Testing a 2-RDM bound against second-order perturbation theory: 8 electrons in 8 orbitals of 1,3-pentadiene with its C2–C3–C4–C5 dihedral at 92°

1,3-pentadiene (C₅H₈, SMILES C=C/C=C/C, with its heavy atoms numbered from the left), turned about its C3–C4 bond so that the dihedral C2–C3–C4–C5 is 92° (from 180°). Bond lengths in Å: C3–C4 1.33; C4–C5 1.49; C3–H9, C4–H10 1.08. We keep 8 electrons in 8 localized RHF/6-31G orbitals, and freeze the other 30. Filled in the mean field: 1 = σ(C4–C5), 2 = σ(C4–H10), 3 = σ(C3–H9), 4 = π(C3–C4). Empty: 5 = π*(C3–C4), 6 = σ*(C4–C5), 7 = σ*(C4–H10), 8 = σ*(C3–H9).

H = Σ h_pq E_pq + ½ Σ (pq|rs)(E_pq E_rs − δ_qr E_ps), where E_pq = a_p†a_q + b_p†b_q, and a and b annihilate up and down electrons. Our bounds are for this finite model, defined by these rounded integrals, with h_pq = h_qp, (pq|rs) = (qp|rs) = (rs|pq) and all others zero. Repulsion integrals under 15 were replaced by their mean field. All energies are in millihartree.
h11 = −3378, h22 = −3303, h33 = −2998, h44 = −2872, h55 = −2806, h66 = −2431, h77 = −2447, h88 = −2139, h12 = −154, h13 = −17, h14 = 71, h15 = −19, h16 = −381, h17 = −56, h23 = 30, h24 = −69, h25 = 17, h26 = −60, h27 = −376, h28 = −19, h34 = −71, h35 = −23, h37 = −21, h38 = −273, h45 = 178, h56 = 117, h57 = −112, h58 = 129, h67 = 41, h68 = −33, h78 = 32
(11|11) = 694, (11|22) = 405, (11|33) = 235, (11|44) = 348, (11|55) = 402, (11|66) = 635, (11|77) = 413, (11|88) = 233, (22|22) = 687, (22|33) = 229, (22|44) = 352, (22|55) = 402, (22|66) = 409, (22|77) = 642, (22|88) = 231, (33|33) = 678, (33|44) = 378, (33|55) = 377, (33|66) = 234, (33|77) = 232, (33|88) = 638, (44|44) = 426, (44|55) = 441, (44|66) = 345, (44|77) = 351, (44|88) = 377, (55|55) = 483, (55|66) = 401, (55|77) = 402, (55|88) = 377, (66|66) = 630, (66|77) = 418, (66|88) = 233, (77|77) = 647, (77|88) = 234, (88|88) = 648
(12|12) = 16, (14|14) = 16, (15|15) = 23, (16|16) = 154, (17|17) = 19, (24|24) = 17, (25|25) = 26, (26|26) = 19, (27|27) = 161, (34|34) = 22, (35|35) = 21, (38|38) = 160, (45|45) = 125, (56|56) = 21, (57|57) = 19, (58|58) = 16, (67|67) = 21
(11|12) = 15, (11|15) = 19, (11|26) = 30, (11|27) = 98, (11|38) = 32, (11|45) = −104, (22|12) = 21, (22|16) = 97, (22|17) = 28, (22|25) = −17, (22|28) = 19, (22|38) = 31, (22|45) = −105, (33|16) = 34, (33|27) = 31, (33|35) = 23, (33|37) = 21, (33|45) = 103, (33|67) = −16, (44|16) = 67, (44|27) = 66, (44|38) = 74, (44|45) = 16, (44|67) = −16, (55|16) = 88, (55|27) = 90, (55|38) = 80, (55|45) = −16, (66|26) = 23, (66|27) = 102, (66|38) = 33, (66|45) = −101, (77|16) = 103, (77|17) = 21, (77|28) = 17, (77|38) = 32, (77|45) = −102, (88|16) = 35, (88|27) = 32, (88|35) = 20, (88|37) = 19, (88|45) = 102, (88|58) = 15, (88|67) = −17
(12|17) = 15, (12|26) = 15, (14|15) = −17, (14|56) = −16, (15|56) = 20, (16|27) = 41, (16|45) = −36, (17|67) = 18, (24|25) = −20, (25|57) = 19, (26|67) = 16, (27|45) = −35, (34|35) = 20, (35|58) = 16, (38|45) = 34

To see why a bound on the energy E of the lowest singlet is loose, we weaken the correlation. Let F = Σ ε_p n_p, where ε is the diagonal of the Fock matrix, and replace H by F + λ(H − F). Does the bound get the energy right to second order in λ, and which conditions make it do so? The variational 2-RDM (two-electron reduced density matrix) lower bound, or bootstrap, is a semidefinite program. Its unknowns are the one- and two-body moments (expectation values), and it minimizes ⟨H⟩ under conditions that the true state meets. The moments that it finds, the minimizer, need not be those of any state. They can be taken real, and averaged over spin rotations. We start with the sum rules ⟨N⟩ = 8, ⟨E_pq N⟩ = 8⟨E_pq⟩ and ⟨S²⟩ = 0, and with ⟨O†O⟩ ≥ 0 for every O that removes two electrons (the P condition), adds two (Q) or moves one (G). At each step we try further conditions, shortlist them by their results, and from that list keep the cheapest that gains at least nine tenths as much as the best, as λ → 0 when we aim at weak coupling and otherwise at λ = 1.

For orbital 1, say, α1 = a1†a1, β1 = b1†b1, α1′ = 1 − α1, n1 = E11, m1 = 2 − n1, S1 is its spin, and z1, s1 and d1 project on zero, single and double occupation. A configuration lists the number of electrons in each orbital. The upper bound comes from a trial state, here the lowest singlet eigenvector, at −15059.703. Its main configurations, with their weights rounded down, are 22220000 87.8%, 22202000 6.5%, 22020002 0.75%, 20220020 0.72%, 02220200 0.59%, 22201001 0.40%. Numbers are computed in floating point unless they are called proved. Proved bounds are rounded outwards. Unproved energies and gains can be off by 1 in their last digit, as we round them so that they add up. Working uses the printed numbers, an expectation value given without working uses the unrounded moments, and a 0 may be a small number rounded.

The ε_p = h_pp + Σ_i [2(pp|ii) − (pi|pi)], summed over filled i, are −740, −677, −658, −345, 243, 642, 649 and 659. The mean-field determinant has ⟨H⟩ = −14971.
Second-order perturbation theory lowers the energy by λ² times the sum over excitations of a squared matrix element divided by the rise in F. That is 125²/1176 ≈ 13.29 for 44→55, 161²/2652 ≈ 9.77 for 22→77, 160²/2634 ≈ 9.72 for 33→88, 154²/2764 ≈ 8.58 for 11→66, 4·36²/1970 ≈ 2.63 for 14→56, 4·35²/1914 ≈ 2.56 for 24→57, 4·41²/2708 ≈ 2.48 for 12→67, 4·34²/1905 ≈ 2.43 for 34→58 and 1.15 for the rest, which add up to 52.61.

At λ = 1, ½ and ¼, the lowest singlet's energy less the determinant's, divided by λ², is −88.703, −62.877 and −57.006. The gaps that P, Q and G leave, divided by λ², are 6.322, 1.782 and 1.184. Their limit as λ → 0 comes from another semidefinite program, for the first- and second-order changes in the moments, and is 0.836. It isn't zero, so P, Q and G get even the second-order energy wrong.

Step 1. We aim at weak coupling, and look at λ = ¼, with the lowest eigenvector there as the trial state. We show a few of the moments, rounded, in units of 10⁻⁵. We mostly pick ones that differ a lot from the trial state's, or that a test below depends on.
moment | meaning | trial state | minimizer
d5 | π*(C3–C4) doubly occupied | 94 | 99
n5 | electrons in π*(C3–C4) | 214 | 216
m2m3 | holes in σ(C4–H10) times holes in σ(C3–H9) | 0 | 62
m2n8 | holes in σ(C4–H10) times electrons in σ*(C3–H9) | 0 | 62
S3·S5 | spin correlation of σ(C3–H9) and π*(C3–C4) | 0 | −6
E51² | a pair from σ(C4–C5) to π*(C3–C4) | −600 | −958
E52² | a pair from σ(C4–H10) to π*(C3–C4) | −724 | −1116
Against the trial state, the minimizer changes the terms of H that move no electrons by +0.081. Among the others, it saves most on moving a pair from σ(C4–H10) to π*(C3–C4) (−0.025), then a pair from σ(C4–C5) to π*(C3–C4) (−0.021), then a pair from σ(C4–C5) to σ*(C4–H10) (−0.020).
With K = n5 + n6 + n7 + n8 electrons excited, ⟨K(K − 1)⟩/⟨K⟩ would be 1 for double excitations alone. It is 1.00 in the trial state and 2.24 in the minimizer, whose excitations come in larger bunches.

To leading order, a double excitation's probability is the square of its amplitude, the moment that moves two electrons from given filled to given empty spin orbitals. So the sum of those squares, divided by half the number of excited electrons, should be at most 1 to that order. It is 0.999 in the trial state and 1.036 in the minimizer, which gets more amplitude than it pays for in excited electrons.

To find the numbered tests, we scan thousands of simple inequalities at the minimizer, and pick a few that it breaks, favouring short ones with a large estimated gain.

(1) An odd number of electrons in π(C3–C4) leaves a net spin. With Y = m4 − 1 and T = S4 + 2 S5, Y + 2Tz is odd, so its square is at least 1, and averaging over rotations gives 3Y² + 4T² ≥ 3.
⟨Y²⟩ = ⟨1 − m4 + 2 z4⟩ = 100000 − 214 + 2(92) = 99970
⟨T²⟩ = ⟨¾ s4 + 3 s5 + 4 S4·S5⟩ = ¾(31) + 3(17) + 4(−17) = 6.25
⟨3Y² + 4T² − 3⟩ = 3(99970) + 4(6.25) − 300000 = −65, which is impossible. The trial state gives 4.5.

(2) W = 3 S4·S5 + S3·S5 vanishes unless π*(C3–C4) has an unpaired electron. If only orbital 4 has one too, W ≥ −9/4, and if only 3 has, W ≥ −¾. If both have, W is 1 in the quartet and −1 ± ½√7 in the doublets. So, rounding down, W ≥ −(19/8) s5.
⟨(19/8) s5 + 3 S4·S5 + S3·S5⟩ = (19/8)(17) + 3(−17) + (−6) ≈ −16.6, which is impossible. The trial state gives 4.1. Mixing in 16.6/20.7 ≈ 80% of the trial state would repair it, so alone it can close at most that much of the gap.

Erdahl's T1 condition is ⟨O†O + OO†⟩ ≥ 0 for any sum O of products of three annihilators. The three-body terms cancel. T2 is like T1, but for products of a creator followed by two annihilators. T2′ extends T2 by letting each of its two squares add its own single annihilators, on any of the same orbitals, to O. Braces limit O to some orbitals. Three sets in braces give the orbitals for each of O's three factors. Doublet or quartet limits O to that spin. We can ask that a few orbitals have a positive reduced density matrix, with only the electron numbers and spins that the other orbitals can complete. Its higher moments are new unknowns, shared with any other condition on those orbitals.
A condition's cost is its number of Lagrange multipliers: one for an equation or inequality, and r(r + 1)/2 for each spin block with r rows, which makes 6304 for P, Q and G.
Several candidates are chosen in advance, with each factor on all the filled or all the empty orbitals. They include two blocks of T2′ that we already expect, together, to get the second order right. To search for good orbitals for another condition, we estimate the gains of many choices at the λ that we look at, solve with up to three of the most promising, and list the best at that λ. Other candidates may just take the orbitals of a numbered test. In all we solve with 16 conditions, and list 13.
condition | cost | gap/λ² at 1 | at ½ | at ¼ | as λ → 0
(1) alone | 1 | 6.322 | 1.765 | 1.045 | 0.614
(2) alone | 1 | 6.322 | 1.768 | 1.110 | 0.799
density matrix of {1,4,5,6} | 945 | 5.199 | 1.290 | 0.735 | 0.425
T2 on {1,2,3,4}†{5,6,7,8}{5,6,7,8} | 2380 | 6.322 | 1.782 | 1.184 | 0.836
T1 on {1,2,4,5,6,7} | 2695 | 3.681 | 0.595 | 0.280 | 0.148
T2′ on {1,2,3,4}†{5,6,7,8}{5,6,7,8} | 3540 | 5.327 | 0.999 | 0.389 | 0.066
T2′ on {5,6,7,8}†{1,2,3,4}{1,2,3,4} | 3540 | 5.169 | 1.328 | 0.658 | 0.224
T2 on {2,3,4,5,7}†{2,4,5,7}{2,4,5,7} | 3705 | 5.699 | 1.384 | 0.765 | 0.457
T2′ on {2,3,4,5,7}†{2,4,5}{4,5,7} | 3705 | 5.650 | 1.362 | 0.756 | 0.452
T2′ on {1,2,3,4}†{5,6,7,8}{5,6,7,8} plus T2′ on {5,6,7,8}†{1,2,3,4}{1,2,3,4} | 7080 | 4.707 | 0.828 | 0.312 | 0.000
T2 on {5,6,7,8}†{1,2,3,4}{5,6,7,8} | 10336 | 5.172 | 1.218 | 0.698 | 0.421
T2 on {1,2,3,4}†{1,2,3,4}{5,6,7,8} | 10336 | 5.209 | 1.012 | 0.530 | 0.275
doublet T1 | 14196 | 1.738 | 0.212 | 0.069 | 0.028
The cheapest that gets the second order right, to these digits, is T2′ on {1,2,3,4}†{5,6,7,8}{5,6,7,8} plus T2′ on {5,6,7,8}†{1,2,3,4}{1,2,3,4}. We keep T2′ on {1,2,3,4}†{5,6,7,8}{5,6,7,8}.

Step 2. We aim at weak coupling, and look at λ = ¼, with the lowest eigenvector there as the trial state. The unit is now 10⁻⁶.
moment | meaning | trial state | minimizer
m2m3 | holes in σ(C4–H10) times holes in σ(C3–H9) | 1 | 613
m2n8 | holes in σ(C4–H10) times electrons in σ*(C3–H9) | 1 | 638
m4n8 | holes in π(C3–C4) times electrons in σ*(C3–H9) | 88 | 690
S4·S8 | spin correlation of π(C3–C4) and σ*(C3–H9) | 0 | −65
E54² | a pair from π(C3–C4) to π*(C3–C4) | −60262 | −60545
⟨K(K − 1)⟩/⟨K⟩ is 2.22, against 1.00 in the trial state.

The ratio of squared amplitudes to excited pairs is now 0.999.

(3) An odd number of electrons in σ(C3–H9), π(C3–C4) and σ*(C3–H9) leaves a net spin. With Y = m3 + m4 − n8 − 1 and T = S3 + S4 + S8, Y + 2Tz is odd, so 3Y² + 4T² ≥ 3.
⟨Y²⟩ = ⟨1 − m3 − m4 + 3 n8 + 2 z3 + 2 z4 + 2 d8 + 2 m3m4 − 2 m3n8 − 2 m4n8⟩ = 1000000 − 658 − 2099 + 3(641) + 2(287) + 2(920) + 2(277) + 2(400) − 2(1192) − 2(690) = 999170
⟨T²⟩ = ⟨¾ s3 + ¾ s4 + ¾ s8 + 2 S3·S4 + 2 S3·S8 + 2 S4·S8⟩ = ¾(85) + ¾(259) + ¾(88) + 2(66) + 2(−63) + 2(−65) = 200
⟨3Y² + 4T² − 3⟩ = 3(999170) + 4(200) − 3000000 = −1690, which is impossible. The trial state gives 0.6.

We solve with 10 conditions, and list 8.
condition | cost | gap/λ² at 1 | at ½ | at ¼ | as λ → 0
density matrix of {3,4,8} | 105 | 5.107 | 0.862 | 0.328 | 0.066
density matrices of {1,4,5,6} and {3,4,5,8} | 1890 | 3.317 | 0.542 | 0.203 | 0.052
T1 on {1,2,3,4}{5,6,7,8}{5,6,7,8} | 2380 | 4.551 | 0.662 | 0.248 | 0.066
T2′ on {3,4,5,8} | 2928 | 4.294 | 0.753 | 0.296 | 0.066
T2′ on {5,6,7,8}†{1,2,3,4}{1,2,3,4} | 3540 | 4.707 | 0.828 | 0.312 | 0.000
doublet T1 on {4,5,6}{1,5,6,7,8}{1,2,3,4,5,6} | 5253 | 3.787 | 0.612 | 0.232 | 0.066
T2′ on {1,2,4,5,6,7}†{4,5,6}{1,4,5,6} | 5919 | 4.436 | 0.717 | 0.273 | 0.056
T2 on {1,2,3,4}†{1,2,3,4}{5,6,7,8} | 10336 | 4.900 | 0.764 | 0.292 | 0.066
The cheapest that gets the second order right, to these digits, is T2′ on {5,6,7,8}†{1,2,3,4}{1,2,3,4}. We keep T2′ on {5,6,7,8}†{1,2,3,4}{1,2,3,4}.

Step 3. We aim at full strength, and look at λ = 1. The unit is now 10⁻⁴.
moment | meaning | trial state | minimizer
m2m3 | holes in σ(C4–H10) times holes in σ(C3–H9) | 7 | 218
m3n7 | holes in σ(C3–H9) times electrons in σ*(C4–H10) | 8 | 212
n5n8 | electrons in π*(C3–C4) times electrons in σ*(C3–H9) | 97 | 260
E85 | an electron from π*(C3–C4) to σ*(C3–H9) | −344 | −409
E53E58 | electrons from σ(C3–H9) to π*(C3–C4) and from σ*(C3–H9) to π*(C3–C4) | −1 | −31
Against the trial state, the minimizer changes the terms of H that move no electrons by +14.62. Among the others, it saves most on moving an electron from π*(C3–C4) to σ*(C3–H9) (−1.72), then an electron from π(C3–C4) to π*(C3–C4) (−1.58), then an electron from π*(C3–C4) to σ*(C4–C5) (−1.31).
⟨K(K − 1)⟩/⟨K⟩ is 1.61, against 1.08 in the trial state.

(4) This tests the amplitude for moving two electrons from π(C3–C4) and π*(C3–C4) to σ(C3–H9) and σ*(C3–H9) with the T2 operators u = b5†a3a8, v = b8†a5a8 and w = b8†a4a8, writing (u,v) for ⟨u†v + vu†⟩.
(u,u) = ⟨α3β5′α8 + α3′β5α8′⟩ = ⟨½ n8 + ¼ m3n5 − ¼ m3n8 − ¼ n5n8 + ⅓ S3·S5 + ⅓ S3·S8 + ⅓ S5·S8⟩ = ½(285) + ¼(254) − ¼(407) − ¼(260) + ⅓(0) + ⅓(−10) + ⅓(−55) ≈ 17.6
(v,v) = ⟨α5α8β8′ + α5′α8′β8⟩ = ⟨½ n8 − d8 + ⅔ S5·S8⟩ = ½(285) − 95 + ⅔(−55) ≈ 10.8
(w,w) = ⟨α4α8β8′ + α4′α8′β8⟩ = ⟨½ n8 − d8 + ⅔ S4·S8⟩ = ½(285) − 95 + ⅔(−2) ≈ 46
(u,v) = ⟨−a5†b5†b8a3⟩ = ⟨−½ E53E58⟩ = −½(−31) = 15.5
(u,w) = ⟨−a3†b8†b5a4⟩ = ⟨−⅓ E34E85 − ⅙ E84E35⟩ = −⅓(−110) − ⅙(45) ≈ 29.2
(v,w) = ⟨a5†a4α8 − a5†a4β8⟩ = ⟨−⅙ E54n8 − ⅓ E84E58⟩ = −⅙(−23) − ⅓(38) ≈ −8.8
For O = 3u − 3v − 2w, (O,O) = 9(17.6) + 9(10.8) + 4(46) − 18(15.5) − 12(29.2) + 12(−8.8) ≈ −295, which is impossible. The trial state gives 103.

Three-positivity is ⟨O†O⟩ ≥ 0 for every O with terms of degree one and three, with the three-body moments as new unknowns.
We solve with 8 conditions, and list 6.
condition | cost | gap/λ² at 1 | at ½ | at ¼ | as λ → 0
density matrix of {3,4,5,8} | 945 | 3.604 | 0.633 | 0.235 | 0.000
T1 on {1,2,3,4}{5,6,7,8}{5,6,7,8} | 2380 | 4.186 | 0.554 | 0.189 | 0.000
three-positivity on {3,4,5,8} | 5732 | 3.624 | 0.634 | 0.235 | 0.000
T1 on {1,2,3,4,5,6,7} | 6958 | 2.495 | 0.291 | 0.094 | 0.000
T1 on {1,2,4,5}{5,6,7,8}{1,2,3,4,6,7,8} | 9304 | 1.991 | 0.239 | 0.072 | 0.000
T2 on {1,2,3,4}†{1,2,3,4}{5,6,7,8} | 10336 | 4.151 | 0.564 | 0.197 | 0.000
We keep T1 on {1,2,4,5}{5,6,7,8}{1,2,3,4,6,7,8}.

Step 4. We aim at full strength, and look at λ = 1.
moment | meaning | trial state | minimizer
m2m3 | holes in σ(C4–H10) times holes in σ(C3–H9) | 7 | 109
m3n7 | holes in σ(C3–H9) times electrons in σ*(C4–H10) | 8 | 113
n7n8 | electrons in σ*(C4–H10) times electrons in σ*(C3–H9) | 8 | 105
E65 | an electron from π*(C3–C4) to σ*(C4–C5) | −340 | −369
E85 | an electron from π*(C3–C4) to σ*(C3–H9) | −344 | −378
Against the trial state, the minimizer changes the terms of H that move no electrons by +7.15. Among the others, it saves most on moving an electron from π*(C3–C4) to σ*(C3–H9) (−0.89), then an electron from π*(C3–C4) to σ*(C4–C5) (−0.69), then an electron from π*(C3–C4) to σ*(C4–H10) (−0.62).
⟨K(K − 1)⟩/⟨K⟩ is 1.34, against 1.08 in the trial state.

condition | cost | gap/λ² at 1 | at ½ | at ¼ | as λ → 0
T1 on {1,2,3,4}{5,6,7,8}{5,6,7,8} | 2380 | 1.988 | 0.236 | 0.071 | 0.000
T2 on {1,3,4,5,8} | 9150 | 1.793 | 0.191 | 0.054 | 0.000
T2 on {5,6,7,8}†{1,2,3,4}{5,6,7,8} | 10336 | 1.988 | 0.229 | 0.065 | 0.000
T2 on {1,2,3,4}†{1,2,3,4}{5,6,7,8} | 10336 | 1.938 | 0.213 | 0.060 | 0.000
quartet T2 on {1,2,3,4,5,7,8} | 10878 | 1.611 | 0.174 | 0.051 | 0.000
all of T1 | 15792 | 1.277 | 0.133 | 0.036 | 0.000
We keep all of T1.

At λ = 1 the gap is now 1.277, and the error in the second-order energy has gone from 0.836 to 0.000. Leaving out each addition in turn would lose 0.087, 0.243, 0.000 and 0.714 at λ = 1. For comparison, P, Q and G would leave 1.552 with all of T1 at a cost of 15792, or 0.108 with all of T2′ at a cost of 164856.

For the conditions that we kept, the Lagrange multipliers write H as a constant plus terms with nonnegative expectation values (a sum-of-squares certificate, too long to print). Rounding them and the trial state, checking in exact arithmetic and rounding the result outwards proves −15060.981 ≤ E ≤ −15059.703.
Evaluating the certificate in the trial state shows where the remaining gap is, rounded so as to add up: 0.052 in P, 0.032 in Q, 0.512 in G, 0.041 in T2′ on {1,2,3,4}†{5,6,7,8}{5,6,7,8}, 0.083 in T2′ on {5,6,7,8}†{1,2,3,4}{1,2,3,4} and 0.557 in all of T1. The other condition has under 0.001.